A ladder of bounds on the lowest ¹Σ⁺, ³Σ⁺ and ³Π levels of two electrons on charges 5/4 and 1 at R = 2 bohr

Two electrons move in the continuum around fixed point charges: X(1) and X(2) are a distance R apart, where R = 2. In atomic units Ĥ = h₁ + h₂ + 1/r₁₂, with h = −∇²/2 − (5/4)/r_X(1) − 1/r_X(2). Energies omit the Coulomb energy among the centres, (5/4)/2 = 0.625. The point group is C∞v, of whose rotations about the z axis only multiples of 45° are used to sort the states. In each of the sectors ¹Σ⁺ (totally symmetric), ³Σ⁺ and ³Π (transforming like x), the levels are E₀ ≤ E₁ ≤ …, with each multiplet counted once. Enclose E₀.

Bounds are rounded outwards (lower ones and ρ down, upper ones up). Percentage gaps come from the printed numbers.

The simplest bound unites the centres. With the hydrogen-like g_A = −∇²/2 − 2.25/r_A, h = (5/9)g_X(1) + (4/9)g_X(2), so dropping the repulsion and filling each g's shells gives at least −5.0625 for singlets (1s²) and −3.1640625 for triplets (1s 2s). The states of h below −0.123 are counted by the eigenvalues above 1 of its Birman–Schwinger kernel. Expanding that in 1300 Sturmians, with a bound on the rest, shows that eigenvalue number 31 is at most 0.942, so there are only 30: 10×σ + 6×π + 3×δ + φ. Gaussian orbitals |i⟩ approximate those, and 2×π + 3×σ more allow for correlation. Bounds on their residuals prove h ≥ Σ eᵢ|i⟩⟨i| − 0.123(1 − P), where P projects on all 37. These are the main ones used below, with their radius about the centre of charge, their mean inverse distance from each kind of centre (which shows where they sit) and their e:

orbital | √⟨r²⟩ | ⟨1/r_X(1)⟩ | ⟨1/r_X(2)⟩ | e
1σ | 1.43 | 1.11 | 0.72 | −1.3472
2σ | 1.99 | 0.72 | 0.91 | −0.8509
1π | 2.94 | 0.43 | 0.40 | −0.5299
3σ | 4.07 | 0.37 | 0.31 | −0.4453
4σ | 5.3 | 0.27 | 0.30 | −0.3222
5σ | 4.5 | 0.29 | 0.30 | −0.3037
2π | 4.9 | 0.26 | 0.26 | −0.2879
3π | 6.7 | 0.21 | 0.20 | −0.2503
4π | 9.8 | 0.14 | 0.14 | −0.1607

¹Σ⁺ has 13·14/2 (σ⊗σ) + 8·9/2 (π⊗π) + 3·4/2 (δ⊗δ) + 1·2/2 (φ⊗φ) = 134 configurations. ³Σ⁺ has 13·12/2 (σ⊗σ) + 8·7/2 (π⊗π) + 3·2/2 (δ⊗δ) = 109 configurations. ³Π has 13·8 (σ⊗π) + 8·3 (π⊗δ) + 3·1 (δ⊗φ) = 131 configurations. Without repulsion a configuration has its bare energy, the sum of its e. A state with an electron outside P is only known to lie above −1.3472 − 0.123 = −1.4702, a ceiling on every bound from these orbitals. Bazley's projection restores part of the repulsion: by Cauchy–Schwarz, 1/r₁₂ is at least the operator that is (Q r₁₂ Q)⁻¹ on a set Q of configurations and 0 elsewhere, so that replacement lowers every level.

Alone in Q, a configuration is lifted by 1/⟨r₁₂⟩, which is less than its true ⟨1/r₁₂⟩, while the others stay at their bare energies. The lowest few are:

sector | configuration | bare | ⟨r₁₂⟩ | bare + 1/⟨r₁₂⟩ | ⟨1/r₁₂⟩
¹Σ⁺ | (1σ)² | −1.3472 − 1.3472 = −2.6944 | 1.795 | −2.14 | 0.742
¹Σ⁺ | 1σ 2σ | −1.3472 − 0.8509 = −2.1981 | 1.890 | −1.67 | 0.734
¹Σ⁺ | 1σ 3σ | −1.3472 − 0.4453 = −1.7925 | 3.933 | −1.54 | 0.350
¹Σ⁺ | (2σ)² | −0.8509 − 0.8509 = −1.7018 | 2.451 | −1.29 | 0.581
³Σ⁺ | 1σ 2σ | −1.3472 − 0.8509 = −2.1981 | 2.676 | −1.82 | 0.429
³Σ⁺ | 1σ 3σ | −1.3472 − 0.4453 = −1.7925 | 4.011 | −1.54 | 0.290
³Σ⁺ | 1σ 4σ | −1.3472 − 0.3222 = −1.6694 | 5.174 | −1.48 | 0.232
³Σ⁺ | 1σ 5σ | −1.3472 − 0.3037 = −1.6509 | 4.414 | −1.42 | 0.274
³Π | 1σ 1π | −1.3472 − 0.5299 = −1.8771 | 3.165 | −1.56 | 0.372
³Π | 1σ 2π | −1.3472 − 0.2879 = −1.6351 | 4.740 | −1.42 | 0.251
³Π | 1σ 3π | −1.3472 − 0.2503 = −1.5975 | 6.438 | −1.44 | 0.194
³Π | 1σ 4π | −1.3472 − 0.1607 = −1.5079 | 9.297 | −1.40 | 0.140

With Q made of all configurations of the lowest orbitals (14 s in all), each sector's first two levels are bounded as follows:

orbitals | size of Q in ¹Σ⁺ | E₀ ≥ | E₁ ≥ | size of Q in ³Σ⁺ | E₀ ≥ | E₁ ≥ | size of Q in ³Π | E₀ ≥ | E₁ ≥
1 | 1 | −2.1981 | −2.1375 | 0 | −2.1981 | −1.7925 | 0 | −1.8771 | −1.6351
2 | 3 | −2.1283 | −1.7925 | 1 | −1.8245 | −1.7925 | 0 | −1.8771 | −1.6351
4 | 4 | −2.1250 | −1.7925 | 1 | −1.8245 | −1.7925 | 2 | −1.6351 | −1.5975
5 | 7 | −2.1166 | −1.6694 | 3 | −1.8201 | −1.6694 | 3 | −1.6351 | −1.5975
7 | 16 | −2.1153 | −1.6519 | 10 | −1.8164 | −1.5680 | 5 | −1.6351 | −1.5975
13 | 22 | −2.1140 | −1.6503 | 13 | −1.8159 | −1.5680 | 18 | −1.5585 | −1.5079
17 | 52 | −2.1115 | −1.6486 | 39 | −1.8139 | −1.5425 | 30 | −1.5582 | −1.5079
30 | 83 | −2.1102 | −1.6479 | 63 | −1.8133 | −1.5420 | 81 | −1.5573 | ceiling
33 | 101 | −2.1074 | −1.6399 | 79 | −1.8081 | −1.5417 | 101 | −1.5566 | ceiling
37 | 134 | −2.0844 | −1.6252 | 109 | −1.7986 | −1.5381 | 131 | −1.5525 | ceiling

For a normalized ψ of K symmetrized correlated Gaussians, λ = ⟨Ĥ⟩ is an upper bound and r = (Ĥ − λ)ψ is the residual. If λ < ρ ≤ E₁, then (Ĥ − E₀)(Ĥ − ρ) ≥ 0, which gives Temple's E₀ ≥ λ − ‖r‖²/(ρ − λ). Even with half its kinetic energy, h is certified to stay above −2.2. So with T the electrons' kinetic energy and any s > 0, Ĥ + c ≥ (T + s)/2 for c = 4.4 + s/2. Dividing the product by Ĥ + c discounts the residual's short wavelengths, and gives the weighted bound E₀ ≥ λ − μ(ρ + c)/(ρ − λ) for a certified μ ≥ 2⟨r|(T + s)⁻¹|r⟩. Both norms are rounded up far enough to cover the rounding of λ.

¹Σ⁺ has ρ = −1.626, s = 1 and c = 4.9:

K | λ | ‖r‖² | μ | Temple's bound | weighted bound | seconds
4 | −2.027 | 0.979 | 0.0754 | −4.47 | −2.643 | 0.2
8 | −2.052 | 0.645 | 0.0226 | −3.57 | −2.226 | 0.4
16 | −2.0609 | 0.378 | 0.00513 | −2.931 | −2.0996 | 0.9
32 | −2.06285 | 0.205 | 0.000787 | −2.533 | −2.06875 | 1.8
64 | −2.063125 | 0.0791 | 7.41×10⁻⁵ | −2.245 | −2.063680 | 4.5
128 | −2.0631507 | 0.0258 | 5.27×10⁻⁶ | −2.1222 | −2.0631902 | 13
256 | −2.06315239 | 0.0105 | 6.48×10⁻⁷ | −2.0872 | −2.06315725 | 43

In the last row ρ − λ = 0.43715239, so the weighted bound subtracts 6.48×10⁻⁷·3.274/0.43715239 ≤ 0.00000486.

³Σ⁺ has ρ = −1.539, s = 1 and c = 4.9:

K | λ | ‖r‖² | μ | Temple's bound | weighted bound | seconds
4 | −1.750 | 0.918 | 0.0644 | −6.11 | −2.776 | 0.2
8 | −1.779 | 0.698 | 0.0261 | −4.69 | −2.145 | 0.4
16 | −1.7902 | 0.411 | 0.00624 | −3.43 | −1.8737 | 0.9
32 | −1.7926 | 0.180 | 0.000856 | −2.503 | −1.8040 | 1.9
64 | −1.79300 | 0.0834 | 7.75×10⁻⁵ | −2.122 | −1.79403 | 4.8
128 | −1.7930350 | 0.0294 | 7.21×10⁻⁶ | −1.909 | −1.7931304 | 13
256 | −1.7930373 | 0.00990 | 1.04×10⁻⁶ | −1.8321 | −1.7930511 | 43

In the last row ρ − λ = 0.2540373, so the weighted bound subtracts 1.04×10⁻⁶·3.361/0.2540373 ≤ 0.0000138.

³Π has ρ = −1.471, s = 1 and c = 4.9 (its Gaussians also reach ³Φ, which Bazley's bound puts above −1.4702):

K | λ | ‖r‖² | μ | Temple's bound | weighted bound | seconds
4 | −1.523 | 0.497 | 0.0311 | −11.09 | −3.574 | 0.3
8 | −1.542 | 0.330 | 0.0101 | −6.19 | −2.030 | 0.6
16 | −1.5474 | 0.247 | 0.00303 | −4.79 | −1.6834 | 1.5
32 | −1.5486 | 0.110 | 0.000455 | −2.97 | −1.5688 | 3.2
64 | −1.54885 | 0.0539 | 7.80×10⁻⁵ | −2.242 | −1.55229 | 7.0
128 | −1.548881 | 0.0181 | 1.47×10⁻⁵ | −1.782 | −1.549529 | 17
256 | −1.548886 | 0.0125 | 3.61×10⁻⁶ | −1.710 | −1.549045 | 58

In the last row ρ − λ = 0.077886, so the weighted bound subtracts 3.61×10⁻⁶·3.429/0.077886 ≤ 0.000159.

Here are the lower bounds together. In brackets is each one's gap to the best upper bound, relative to the ionization energy (the ion's ground energy, from a separate trial function, less this level's upper bound: −1.347 + 2.063 = 0.716 for ¹Σ⁺, −1.347 + 1.793 = 0.446 for ³Σ⁺, −1.347 + 1.548 = 0.201 for ³Π).

method | ¹Σ⁺ | ³Σ⁺ | ³Π
united centres | −5.063 (419%) | −3.165 (308%) | −3.165 (804%)
bare | −2.6944 (88%) | −2.1981 (91%) | −1.8771 (163%)
Bazley, one configuration | −2.1981 (19%) | −1.8245 (7.1%) | −1.6351 (43%)
Bazley, 37 orbitals | −2.0844 (3.0%) | −1.7986 (1.2%) | −1.5525 (1.8%)
Temple | −2.0872 (3.4%) | −1.8321 (8.8%) | −1.710 (80%)
weighted | −2.06315725 (0.00068%) | −1.7930511 (0.0031%) | −1.549045 (0.079%)
E₀ ∈ | [−2.06315725, −2.06315239] | [−1.7930511, −1.7930373] | [−1.549045, −1.548886]

³Σ⁺ − ¹Σ⁺ is in [0.27010129, 0.27011995], and the first row whose bound on ³Σ⁺ proves that order is "Bazley, one configuration". ³Π − ¹Σ⁺ is in [0.51410739, 0.51427125], and the first row whose bound on ³Π proves that order is "bare". Adding 0.625 for the centres puts ¹Σ⁺ below −1.438, at least 0.156 below separated centres with one 1s electron on a charge 5/4 and one 1s electron on a charge 1 (−25/32 − 1/2 = −1.28125). Adding 0.625 for the centres puts ³Σ⁺ above −1.169, at least 0.112 above separated centres with one 1s electron on a charge 5/4 and one 1s electron on a charge 1. The lowest triplet is ³Σ⁺, as the same methods give ³Π ≥ −1.549045 and at least −1.4702 in every other sector. The last trial functions have these means, which are not bounds (Σ runs over the electrons, and equivalent centres are averaged):

state | kinetic energy | r₁₂ | 1/r₁₂ | Σ1/r_X(1) | Σ1/r_X(2)
¹Σ⁺ | 1.216 | 2.33 | 0.538 | 1.869 | 1.481
³Σ⁺ | 1.490 | 3.02 | 0.380 | 1.719 | 1.514
³Π | 0.945 | 4.28 | 0.278 | 1.398 | 1.024